The curvature of the energy in N for hard-core bosons on a wheel with seven spokes

The bonds ⟨ij⟩ are 1–2, 1–7, 1–8, 2–3, 2–8, 3–4, 3–8, 4–5, 4–8, 5–6, 5–8, 6–7, 6–8, 7–8. N bosons, at most one to a site, have H = Σ [V nᵢnⱼ − t(bᵢ†bⱼ + bⱼ†bᵢ)]. With E(N) the lowest eigenvalue, is G = E(N + 1) + E(N − 1) − 2E(N) positive?
  (a) N = 3; t = 1; V = 4
  (b) N = 3; t = 1; V = 8

Bounds are rounded outwards (lower ones down, upper ones up). Percentages come from the rounded numbers as printed.

(a) Take N = 2. No off-diagonal element is positive, so by Perron–Frobenius some ground state is nonnegative and has every symmetry. Up to the site permutations (1 2 3 4 5 6 7) and (1 2)(3 7)(4 6), the amplitudes (with their weights) are ψ₁ on 11000000 (7), ψ₂ on 10100000 (7), ψ₃ on 10010000 (7), ψ₄ on 10000001 (7). The weight w counts the configurations that share an amplitude. H is symmetric for the squared norm Σ wψ², and ⟨H⟩ = Σ wψ(Hψ)/Σ wψ². On the amplitudes, H acts as
  (Hψ)₁ = 4ψ₁ − 2ψ₂ − 2ψ₄
  (Hψ)₂ = −2ψ₁ − 2ψ₃ − 2ψ₄
  (Hψ)₃ = −2ψ₂ − 2ψ₃ − 2ψ₄
  (Hψ)₄ = −2ψ₁ − 2ψ₂ − 2ψ₃ + 2ψ₄
For any positive ψ, the lowest level is a weighted average of the entry-by-entry ratios Hψ/ψ, as the overlap of ψ with that nonnegative ground state shows. So the least ratio is a lower bound (Barta), while ⟨H⟩ is an upper bound. ψ = (12, 30, 37, 23) gives Hψ = (−58, −144, −180, −112), with ratios of about −4.83, −4.8, −4.86, −4.87. The least gives E(2) ≥ −112/23 ≥ −4.8696, and ⟨H⟩ = (−4872 − 30240 − 46620 − 18032)/(1008 + 6300 + 9583 + 3703) = −7126/1471 ≤ −4.8443.

Take N = 3. The amplitudes (with their weights) are ψ₁ on 11100000 (7), ψ₂ on 11010000 (14), ψ₃ on 11001000 (7), ψ₄ on 11000001 (7), ψ₅ on 10101000 (7), ψ₆ on 10100001 (7), ψ₇ on 10010001 (7). Now
  (Hψ)₁ = 8ψ₁ − 2ψ₂ − 2ψ₄ − ψ₆
  (Hψ)₂ = −ψ₁ + 3ψ₂ − ψ₃ − ψ₄ − ψ₅ − ψ₆ − ψ₇
  (Hψ)₃ = −2ψ₂ + 4ψ₃ − ψ₄ − 2ψ₅ − 2ψ₇
  (Hψ)₄ = −2ψ₁ − 2ψ₂ − ψ₃ + 12ψ₄ − 2ψ₆
  (Hψ)₅ = −2ψ₂ − 2ψ₃ − 2ψ₅ − 2ψ₆ − ψ₇
  (Hψ)₆ = −ψ₁ − 2ψ₂ − 2ψ₄ − 2ψ₅ + 8ψ₆ − 2ψ₇
  (Hψ)₇ = −2ψ₂ − 2ψ₃ − ψ₅ − 2ψ₆ + 6ψ₇
ψ = (4, 12, 15, 5, 37, 11, 11) gives Hψ = (−13, −47, −65, −9, −161, −46, −47), with ratios of about −3.25, −3.92, −4.33, −1.8, −4.35, −4.18, −4.27. The least gives E(3) ≥ −161/37 ≥ −4.3514, and ⟨H⟩ = (−364 − 7896 − 6825 − 315 − 41699 − 3542 − 3619)/(112 + 2016 + 1575 + 175 + 9583 + 847 + 847) = −1836/433 ≤ −4.2401.

Take N = 4. The amplitudes (with their weights) are ψ₁ on 11110000 (7), ψ₂ on 11101000 (14), ψ₃ on 11100001 (7), ψ₄ on 11011000 (7), ψ₅ on 11010100 (7), ψ₆ on 11010001 (14), ψ₇ on 11001001 (7), ψ₈ on 10101001 (7). Now
  (Hψ)₁ = 12ψ₁ − 2ψ₂ − 2ψ₃ − 2ψ₆
  (Hψ)₂ = −ψ₁ + 7ψ₂ − ψ₃ − ψ₄ − ψ₅ − ψ₆ − ψ₇ − ψ₈
  (Hψ)₃ = −2ψ₁ − 2ψ₂ + 20ψ₃ − 2ψ₆
  (Hψ)₄ = −2ψ₂ + 8ψ₄ − 2ψ₅ − 2ψ₆ − 2ψ₇
  (Hψ)₅ = −2ψ₂ − 2ψ₄ + 2ψ₅ − 2ψ₆ − 2ψ₈
  (Hψ)₆ = −ψ₁ − ψ₂ − ψ₃ − ψ₄ − ψ₅ + 15ψ₆ − ψ₇ − ψ₈
  (Hψ)₇ = −2ψ₂ − 2ψ₄ − 2ψ₆ + 16ψ₇ − 2ψ₈
  (Hψ)₈ = −2ψ₂ − 2ψ₅ − 2ψ₆ − 2ψ₇ + 10ψ₈
ψ = (4, 12, 3, 15, 38, 6, 6, 12) gives Hψ = (6, 0, 16, −4, −14, 0, 6, −4), with ratios of about 1.5, 0, 5.33, −0.27, −0.37, 0, 1, −0.33. The least gives E(4) ≥ −7/19 ≥ −0.3685, and ⟨H⟩ = (168 + 336 − 420 − 3724 + 252 − 336)/(112 + 2016 + 63 + 1575 + 10108 + 504 + 252 + 1008) = −266/1117 ≤ −0.2381.

Hence G ≥ −0.3685 − 4.8696 − 2·(−4.2401) = 3.2421 and G ≤ −0.2381 − 4.8443 − 2·(−4.3514) = 3.6204, a range of 11% of the uncertified numerical value 3.402. So G > 0, and at any chemical potential μ strictly between 0.6295 and 3.8716, E − μN is lower at N = 3 than at 2 or 4.

(b) Take N = 2. Up to the site permutations (1 2 3 4 5 6 7) and (1 2)(3 7)(4 6), the amplitudes (with their weights) are ψ₁ on 11000000 (7), ψ₂ on 10100000 (7), ψ₃ on 10010000 (7), ψ₄ on 10000001 (7). Now
  (Hψ)₁ = 8ψ₁ − 2ψ₂ − 2ψ₄
  (Hψ)₂ = −2ψ₁ − 2ψ₃ − 2ψ₄
  (Hψ)₃ = −2ψ₂ − 2ψ₃ − 2ψ₄
  (Hψ)₄ = −2ψ₁ − 2ψ₂ − 2ψ₃ + 6ψ₄
ψ = (6, 23, 31, 12) gives Hψ = (−22, −98, −132, −48), with ratios of about −3.67, −4.26, −4.26, −4. The least gives E(2) ≥ −98/23 ≥ −4.2609, and ⟨H⟩ = (−924 − 15778 − 28644 − 4032)/(252 + 3703 + 6727 + 1008) = −3527/835 ≤ −4.2239.

Take N = 3. The amplitudes (with their weights) are ψ₁ on 11100000 (7), ψ₂ on 11010000 (14), ψ₃ on 11001000 (7), ψ₄ on 11000001 (7), ψ₅ on 10101000 (7), ψ₆ on 10100001 (7), ψ₇ on 10010001 (7). Now
  (Hψ)₁ = 16ψ₁ − 2ψ₂ − 2ψ₄ − ψ₆
  (Hψ)₂ = −ψ₁ + 7ψ₂ − ψ₃ − ψ₄ − ψ₅ − ψ₆ − ψ₇
  (Hψ)₃ = −2ψ₂ + 8ψ₃ − ψ₄ − 2ψ₅ − 2ψ₇
  (Hψ)₄ = −2ψ₁ − 2ψ₂ − ψ₃ + 24ψ₄ − 2ψ₆
  (Hψ)₅ = −2ψ₂ − 2ψ₃ − 2ψ₅ − 2ψ₆ − ψ₇
  (Hψ)₆ = −ψ₁ − 2ψ₂ − 2ψ₄ − 2ψ₅ + 16ψ₆ − 2ψ₇
  (Hψ)₇ = −2ψ₂ − 2ψ₃ − ψ₅ − 2ψ₆ + 14ψ₇
ψ = (2, 6, 9, 2, 37, 6, 5) gives Hψ = (10, −19, −26, 11, −121, −6, −9), with ratios of about 5, −3.17, −2.89, 5.5, −3.27, −1, −1.8. The least gives E(3) ≥ −121/37 ≥ −3.2703, and ⟨H⟩ = (140 − 1596 − 1638 + 154 − 31339 − 252 − 315)/(28 + 504 + 567 + 28 + 9583 + 252 + 175) = −4978/1591 ≤ −3.1288.

Take N = 4. The amplitudes (with their weights) are ψ₁ on 11110000 (7), ψ₂ on 11101000 (14), ψ₃ on 11100001 (7), ψ₄ on 11011000 (7), ψ₅ on 11010100 (7), ψ₆ on 11010001 (14), ψ₇ on 11001001 (7), ψ₈ on 10101001 (7). Now
  (Hψ)₁ = 24ψ₁ − 2ψ₂ − 2ψ₃ − 2ψ₆
  (Hψ)₂ = −ψ₁ + 15ψ₂ − ψ₃ − ψ₄ − ψ₅ − ψ₆ − ψ₇ − ψ₈
  (Hψ)₃ = −2ψ₁ − 2ψ₂ + 40ψ₃ − 2ψ₆
  (Hψ)₄ = −2ψ₂ + 16ψ₄ − 2ψ₅ − 2ψ₆ − 2ψ₇
  (Hψ)₅ = −2ψ₂ − 2ψ₄ + 6ψ₅ − 2ψ₆ − 2ψ₈
  (Hψ)₆ = −ψ₁ − ψ₂ − ψ₃ − ψ₄ − ψ₅ + 31ψ₆ − ψ₇ − ψ₈
  (Hψ)₇ = −2ψ₂ − 2ψ₄ − 2ψ₆ + 32ψ₇ − 2ψ₈
  (Hψ)₈ = −2ψ₂ − 2ψ₅ − 2ψ₆ − 2ψ₇ + 22ψ₈
ψ = (2, 6, 1, 9, 38, 3, 2, 6) gives Hψ = (28, 29, 18, 46, 180, 29, 16, 34), with ratios of about 14, 4.83, 18, 5.11, 4.74, 9.67, 8, 5.67. The least gives E(4) ≥ 90/19 ≥ 4.7368, and ⟨H⟩ = (392 + 2436 + 126 + 2898 + 47880 + 1218 + 224 + 1428)/(28 + 504 + 7 + 567 + 10108 + 126 + 28 + 252) = 4043/830 ≤ 4.8711.

Hence G ≥ 4.7368 − 4.2609 − 2·(−3.1288) = 6.7335 and G ≤ 4.8711 − 4.2239 − 2·(−3.2703) = 7.1878, a range of 6.6% of the numerical value 6.933. So G > 0, and at any chemical potential μ strictly between 1.1321 and 7.8656, E − μN is lower at N = 3 than at 2 or 4.